Lowest level of a polyomino of 15 squares with repulsive walls

· A B · · ·
· C D E · ·
F G H I · ·
J K L M N O

In the union of these 15 unit squares, a particle has the energy ∫|∇ψ|² + ∮αψ², so that ∂ψ/∂n + αψ = 0 on the boundary. Here α = 0.5 on every wall. Bound the lowest eigenvalue λ, in the continuum. Then bound the probabilities of some well-occupied squares.

Bounds, including those on probabilities, are rounded outwards (lower ones down, upper ones up). Gaps and the probabilities' ranges come from the printed bounds.

A constant ψ gives λ ≤ (0.5×20)/15 = 2/3. Along a straight run of squares, the energy per unit probability is at least the lowest level of an interval with the same length and end coefficients.

direction | runs | length | α at the ends | level ≥
along x | AB | 2 | 0.5, 0.5 | 0.4267
along x | CDE | 3 | 0.5, 0.5 | 0.2644
along x | FGHI | 4 | 0.5, 0.5 | 0.1850
along x | JKLMNO | 6 | 0.5, 0.5 | 0.1085
along y | ACGK, BDHL | 4 | 0.5, 0.5 | 0.1850
along y | EIM | 3 | 0.5, 0.5 | 0.2644
along y | FJ | 2 | 0.5, 0.5 | 0.4267
along y | N, O | 1 | 0.5, 0.5 | 0.9219

No square's two runs are cheaper than K's, so slicing gives λ ≥ 0.2935.

From above, try a piecewise bilinear ψ with these corner values:

 ·  7  9  7  ·  ·  ·
 · 10 13 11  8  ·  ·
 7 12 15 14 10  ·  ·
 9 13 15 14  9  4  2
 7 10 11 10  7  4  2

Summed over A to O, ∫|∇ψ|² = (112 + 120 + 78 + 52 + 112 + 136 + 40 + 6 + 124 + 112 + 88 + 102 + 154 + 106 + 24)/6 = 683/3 and ∫ψ² = (3478 + 3660 + 5664 + 6346 + 4216 + 3850 + 6826 + 7572 + 5032 + 3478 + 5446 + 5676 + 3676 + 1348 + 336)/36 = 16651/9. The integral of ψ² is 4061/3 where α = 0.5. So λ ≤ 16281/33302 ≤ 0.4889.

Hersch's method gives each shared edge its own number p, and adds p∫ψ² over that edge to the energy on one side and −p∫ψ² on the other, which changes nothing in total. Each square then separates into intervals with these Robin coefficients at their ends (α at walls), and λ is at least the lowest square's level. The table gives each interval's two coefficients and its ground state, with rounded constants and coordinates measured within the square, and adds up the exact levels, each rounded down.

square | x ends: ground state | y ends: ground state | level ≥
A | (0.5, −0.047): cos(0.610x − 0.69) | (−0.261, 0.5): sin(0.317(1−y) + 0.56) | 0.3718 + 0.1004 = 0.4722
B | (0.047, 0.5): cos(0.693x − 0.068) | (−0.339, 0.5): sinh(0.0898(1−y) + 0.18) | 0.4800 − 0.0081 = 0.4719
C | (0.5, −0.059): cos(0.598x − 0.70) | (−0.112, 0.261): cos(0.338y + 0.32) | 0.3576 + 0.1140 = 0.4716
D | (0.059, 0.219): cos(0.516x − 0.11) | (−0.086, 0.339): cos(0.454y + 0.19) | 0.2658 + 0.2062 = 0.4720
E | (−0.219, 0.5): cos(0.396x + 0.51) | (−0.094, 0.5): cos(0.562y + 0.17) | 0.1566 + 0.3153 = 0.4719
F | (0.5, −0.358): sinh(0.188x + 0.40) | (0.072, 0.5): cos(0.713y − 0.10) | −0.0354 + 0.5077 = 0.4723
G | (0.358, −0.059): cos(0.502x − 0.62) | (0.112, 0.112): cos(0.469y − 0.23) | 0.2522 + 0.2198 = 0.4720
H | (0.059, 0.191): cos(0.491x − 0.12) | (0.151, 0.086): cos(0.481y − 0.30) | 0.2408 + 0.2314 = 0.4722
I | (−0.191, 0.5): cos(0.440x + 0.41) | (0.194, 0.094): cos(0.528y − 0.35) | 0.1933 + 0.2789 = 0.4722
J | (0.5, −0.239): cos(0.361x − 0.95) | (0.5, −0.072): cos(0.585y − 0.71) | 0.1300 + 0.3420 = 0.4720
K | (0.239, −0.039): cos(0.423x − 0.51) | (0.5, −0.112): cos(0.542y − 0.75) | 0.1786 + 0.2933 = 0.4719
L | (0.039, 0.199): cos(0.477x − 0.082) | (0.5, −0.151): cos(0.495y − 0.79) | 0.2274 + 0.2445 = 0.4719
M | (−0.199, 0.657): cos(0.532x + 0.36) | (0.5, −0.194): cos(0.435y − 0.85) | 0.2831 + 0.1894 = 0.4725
N | (−0.657, 0.621): cosh(0.670(1−x) + 1.6) | (0.5, 0.5): cos(0.960y − 0.48) | −0.4493 + 0.9219 = 0.4726
O | (−0.621, 0.5): cosh(0.670(1−x) + 0.96) | (0.5, 0.5): cos(0.960y − 0.48) | −0.4491 + 0.9219 = 0.4728

Hence λ ≥ 0.4716, set by C. Subdividing tightens this. Each row below uses the optimal p on its grid for the lower bound, and Rayleigh–Ritz with piecewise biquadratic functions for the upper one. Graded parts grow as 1:3:5:… from both ends.

parts per side | numbers p | functions | lower | upper | gap/upper | time
1 | 20 | 81 | 0.4721 | 0.4740 | 0.40% | 7 ms
2 equal | 100 | 281 | 0.47303 | 0.47377 | 0.16% | 10 ms
4 graded | 440 | 1041 | 0.47346 | 0.47368 | 0.046% | 30 ms
8 graded | 1840 | 4001 | 0.473603 | 0.473661 | 0.012% | 0.1 s
16 graded | 7520 | 15681 | 0.473642 | 0.473658 | 0.0034% | 0.7 s

Add a potential ±v where the ground state has probability P. As a trial state it gives λ(±v) ≤ λ ± vP, so with λ ≤ 0.473658, Hersch's lower bounds on λ(+v) and λ(−v) confine P.

place | v | λ(+v) ≥ | λ(−v) ≥ | proved range of P | best trial state
H | 0.05 | 0.479366 | 0.467819 | 11.4% to 11.7% | 11.5%
G | 0.05 | 0.478726 | 0.468448 | 10.1% to 10.5% | 10.3%
D | 0.05 | 0.478454 | 0.468714 | 9.5% to 9.9% | 9.7%
L | 0.05 | 0.477857 | 0.469303 | 8.3% to 8.8% | 8.6%